Two-electron density-matrix bounds for H₂NBH⁻ with B–N at 2.1 Å, (8e, 8o)

The model geometry is planar Cs, with these bond lengths in Å: B–N 1.45; B–H1 1.28; N–H2 1.01; N–H3 1.02. Angles: H2–N–B 121°, H3–N–B 128°, H1–B–N 102°. Dihedral: H2–N–B–H1 180°. From there B–N is set to 2.1 Å, the pieces moving rigidly. H is the Coulomb Hamiltonian of 8 electrons in the 8 natural orbitals of a ¹A′ CASSCF/def2-SVP solution, with 4 inner orbitals (4 a′) kept full. This finite model is defined by its integrals in double precision, and its lower bounds say nothing about the continuum.

Orbitals (Cs labels; main atomic weights; outer means beyond the valence shells):
1 (a′): σ(B–H1); H1 1s 51%, B 2p 39%
2 (a′): σ(N–H2); H2 1s 38%, N 2p 37%
3 (a″): N 2pπ
4 (a′): σ(B–N); N 2p 55%, B 2p 21%
5 (a′): σ*(B–N); B 2p 46%, N 2p 17%, non-valence 18%
6 (a″): outer N p
7 (a′): σ*(N–H2); H2 1s 54%, N 2p 28%
8 (a′): σ*(B–H1); B 2p 40%, H1 1s 40%, non-valence 10%

The determinant Φ with occupations |22220000⟩ lies at −80.6348 hartree. E is H's lowest singlet eigenvalue, in millihartree (mEh) from there, and −E will be called the correlation energy. How closely does each positivity condition bound E, and what does it forbid?

Energy bounds are rounded outwards (lower ones down, upper ones up). The gaps and percentages that follow come from the printed numbers, and are rounded down where marked ≥.

⟨H⟩ is linear in the one- and two-electron density matrices (the moments), so its minimum under conditions that every state obeys is a lower bound, here certified in interval arithmetic. The minimizing moments are called the optimum. With annihilators a, occupations n = a†a and their total N, ⟨B†B⟩ ≥ 0 for any linear combination B of monomials aa (D), a†a† (Q) or a†a (G). For aaa (T1) or a†aa (T2), the three-electron terms cancel in ⟨B†B + BB†⟩ ≥ 0. The moments are spin-invariant, and obey the sum rules ⟨X(N − 8)⟩ = ⟨XS_z⟩ = 0 for X = 1 or a†a. So the 8 electrons form 10 singlet and 18 triplet pairs, as do the 8 holes. The 616 distinct moments fill blocks of these sizes.
operators | A′ | A″
D, Q, spin 0 | 24 | 12
D, Q, spin 1 | 16 | 12
G, spin 0 | 40 | 24
G, spin 1 | 40 | 24
T1, spin 1/2 | 94 | 74
T1, spin 3/2 | 26 | 30
T2, spin 1/2 | 288 | 224
T2, spin 3/2 | 120 | 104

H couples Φ by V = 148 mEh to a function with occupations |22202000⟩ that lies Δ = 1295 above it, so those two alone reach about Δ/2 − √(V² + Δ²/4) = −17. Full CI (924 ¹A′ functions) gives a state Ψ with the leading weights |22220000⟩ 0.950, |22202000⟩ 0.0085, |22111100⟩ 0.0085, |02220002⟩ 0.0069, |20220020⟩ 0.0056, |22020200⟩ 0.0049 and occupations 1.980, 1.978, 1.974, 1.966, 0.035, 0.025, 0.023, 0.020. Ψ proves E ≤ −97.021 and is numerically exact, so a lower bound's gap to that is its own slack. Among cheaper upper bounds, CISD (87 functions) gives −92.5, CISDT (299 functions) gives −92.7 and CISDTQ (625 functions) gives −96.943.

In the ladder, Pauli caps each spin orbital at one electron. An eigenvalue is the least value of a condition's mean square over B with coefficients of norm 1, and the last column has those below −10⁻⁵ of the next two conditions, at each optimum.
conditions | E ≥ | gap | gap over −E | seconds | eigenvalues
D | −5347 | 5249.979 | 5411% | 0.1 | Q −3.0, G −12
D+Pauli | −3206 | 3108.979 | 3204% | 0.2 | Q −1.0, G −5.5
DQ | −602 | 504.979 | 520% | 0.1 | G −2.0, T1 −0.42
DG | −105.15 | 8.129 | 8.4% | 0.2 | Q −0.026, T1 −0.022
DQG | −101.92 | 4.899 | 5.0% | 0.3 | T1 −0.0050, T2 −0.0072
DQG+T1 | −98.746 | 1.725 | 1.8% | 0.5 | T2 −0.0012
DQG+T2 | −97.304 | 0.283 | 0.29% | 3.7 | –
DQG+T1+T2 | −97.304 | 0.283 | 0.29% | 4.2 | –

D alone lets orbital 1 [σ(B–H1)] hold 3.94 electrons, and Pauli closes 41% of the D gap.

The D+Pauli optimum violates Q, for example on orbital 1 [σ(B–H1)]. For B = a†₁↑a†₁↓, B†B = (1−n₁↑)(1−n₁↓) = 1 − n₁↑ − n₁↓ + n₁↑n₁↓ has the mean 0.009 in Ψ, but −0.964 in that optimum. In all, Q closes 84% of the D+Pauli gap. Imposing this inequality alone gives E ≥ −2881, or 12% of the gain from Q.

The DQ optimum violates G, for example on orbitals 2 [σ(N–H2)], 5 [σ*(B–N)] and 7 [σ*(N–H2)]. Take B₁ = a†₇↑a₅↓ and B₂ = a†₂↑a₅↓.
rounded mean of | Ψ | DQ
B₁†B₁ = n₅↓(1−n₇↑) = n₅↓ − n₅↓n₇↑ | 0.016 | 0.059
B₂†B₂ = (1−n₂↑)n₅↓ = n₅↓ − n₂↑n₅↓ | 0.002 | −0.040
B₁†B₂ = −n₅↓a†₂↑a₇↑ | 0.000 | −0.256
The last column's −0.040 for B₂ is already impossible, and the cross term makes it worse. For B = B₁ + B₂, ⟨B†B⟩ = 0.059 − 0.040 − 2×0.256 = −0.493, against 0.018 in Ψ. In all, G closes 99.0% of the DQ gap. Imposing this 2×2 block alone gives E ≥ −591, or 2.2% of the gain from G. All of G on these 3 orbitals gives E ≥ −586, or 3.2% of that gain.

The DG optimum violates Q, for example on orbitals 1 [σ(B–H1)], 4 [σ(B–N)] and 5 [σ*(B–N)]. Take B₁ = a†₅↑a†₅↓, B₂ = a†₁↑a†₁↓ and B₃ = a†₄↑a†₄↓.
rounded mean of | Ψ | DG
B₁†B₁ = (1−n₅↑)(1−n₅↓) = 1 − n₅↑ − n₅↓ + n₅↑n₅↓ | 0.975 | 0.977
B₂†B₂ = (1−n₁↑)(1−n₁↓) = 1 − n₁↑ − n₁↓ + n₁↑n₁↓ | 0.009 | 0.010
B₃†B₃ = (1−n₄↑)(1−n₄↓) = 1 − n₄↑ − n₄↓ + n₄↑n₄↓ | 0.010 | 0.010
B₁†B₂ = a₅↓a₅↑a†₁↑a†₁↓ = a†₁↑a†₁↓a₅↓a₅↑ | −0.015 | −0.044
B₁†B₃ = a₅↓a₅↑a†₄↑a†₄↓ = a†₄↑a†₄↓a₅↓a₅↑ | −0.093 | −0.105
B₂†B₃ = a₁↓a₁↑a†₄↑a†₄↓ = a†₄↑a†₄↓a₁↓a₁↑ | 0.001 | −0.007
For B = B₁ + 3B₂ + 5B₃, the last column gives ⟨B†B⟩ = 0.977 + 9×0.010 + 25×0.010 − 6×0.044 − 10×0.105 − 30×0.007 = −0.207, against 0.316 in Ψ. In all, Q closes 40% of the DG gap. Imposing this 3×3 block alone gives E ≥ −105.05, or 3.1% of the gain from Q. All of Q on these 3 orbitals gives E ≥ −105.03, or 3.7% of that gain.

The DQG optimum violates T1, for example on orbitals 1 [σ(B–H1)], 5 [σ*(B–N)] and 8 [σ*(B–H1)]. For B = a₈↑a₅↑a₁↓ (braces are anticommutators), {B†, B} = n₁↓n₅↑n₈↑ + (1−n₁↓)(1−n₅↑)(1−n₈↑) = 1 − n₁↓ − n₅↑ − n₈↑ + n₁↓n₅↑ + n₁↓n₈↑ + n₅↑n₈↑ has the mean 0.0004 in Ψ, but −0.0011 in that optimum. In all, T1 closes 65% of the DQG gap. Imposing this inequality alone gives E ≥ −101.88, or 1.3% of the gain from T1. All of T1 on these 3 orbitals gives E ≥ −101.86, or 1.9% of that gain.

The DQG optimum violates T2, for example on orbitals 2 [σ(N–H2)], 4 [σ(B–N)], 5 [σ*(B–N)] and 7 [σ*(N–H2)]. Take B₁ = a†₇↓a₇↑a₄↓ and B₂ = a†₅↑a₇↑a₂↑.
rounded mean of | Ψ | DQG
{B₁†, B₁} = n₄↓n₇↑(1−n₇↓) + (1−n₄↓)(1−n₇↑)n₇↓ = n₇↓ + n₄↓n₇↑ − n₄↓n₇↓ − n₇↑n₇↓ | 0.0038 | 0.0027
{B₂†, B₂} = n₂↑(1−n₅↑)n₇↑ + (1−n₂↑)n₅↑(1−n₇↑) | 0.0020 | −0.0003
{B₁†, B₂} = −[n₇↑ + (1−n₇↑)]a†₄↓a†₅↑a₇↓a₂↑ = −a†₄↓a†₅↑a₇↓a₂↑ | −0.0005 | −0.0028
The last column's −0.0003 for B₂ is already impossible, and the cross term makes it worse. For B = B₁ + B₂, ⟨B†B + BB†⟩ = 0.0027 − 0.0003 − 2×0.0028 = −0.0032, against 0.0048 in Ψ. In all, T2 closes 94% of the DQG gap. Imposing this 2×2 block alone gives E ≥ −101.83, or 1.9% of the gain from T2. All of T2 on these 4 orbitals gives E ≥ −101.43, or 11% of that gain.

T2 closes 84% of the DQG+T1 gap. Its eigenvalue −0.0012 at that optimum belongs to B = 0.42 n₈↑a₁↑ + 0.41 n₈↓a₁↑ − 0.38 n₁↓a₁↑ + 0.23 a†₅↑a₈↑a₁↑ + 0.22 a†₅↓a₈↓a₁↑ + …

The optima's moments, here and above, are uncertified. In this selection, n with no arrow counts both spins, and S is an orbital's spin.
rounded mean of | Ψ | DQG+T1+T2 | DQG+T1 | DQG | DQ
n₁ | 1.980 | 1.980 | 1.979 | 1.979 | 1.174
n₂ | 1.978 | 1.978 | 1.977 | 1.976 | 1.361
n₃ | 1.974 | 1.974 | 1.972 | 1.971 | 1.517
n₄ | 1.966 | 1.965 | 1.964 | 1.963 | 1.405
n₅ | 0.035 | 0.035 | 0.036 | 0.038 | 0.638
n₆ | 0.025 | 0.026 | 0.027 | 0.028 | 0.452
n₇ | 0.023 | 0.023 | 0.024 | 0.025 | 0.637
n₈ | 0.020 | 0.020 | 0.020 | 0.020 | 0.816
a†₅↑a†₅↓a₄↓a₄↑ | −0.093 | −0.094 | −0.096 | −0.101 | −0.163
a†₈↑a†₈↓a₁↓a₁↑ | −0.085 | −0.085 | −0.084 | −0.086 | −0.015
a†₇↑a†₇↓a₂↓a₂↑ | −0.076 | −0.076 | −0.078 | −0.083 | −0.058
S₃·S₆ | −0.009 | −0.009 | −0.009 | −0.009 | −0.135
S₄·S₅ | −0.007 | −0.007 | −0.008 | −0.007 | −0.012

So −97.304 ≤ E ≤ −97.021. CISD provably holds at least 92.5/101.92 ≥ 90.7% of the correlation energy by DQG, and 92.5/97.304 ≥ 95.0% by DQG+T1+T2.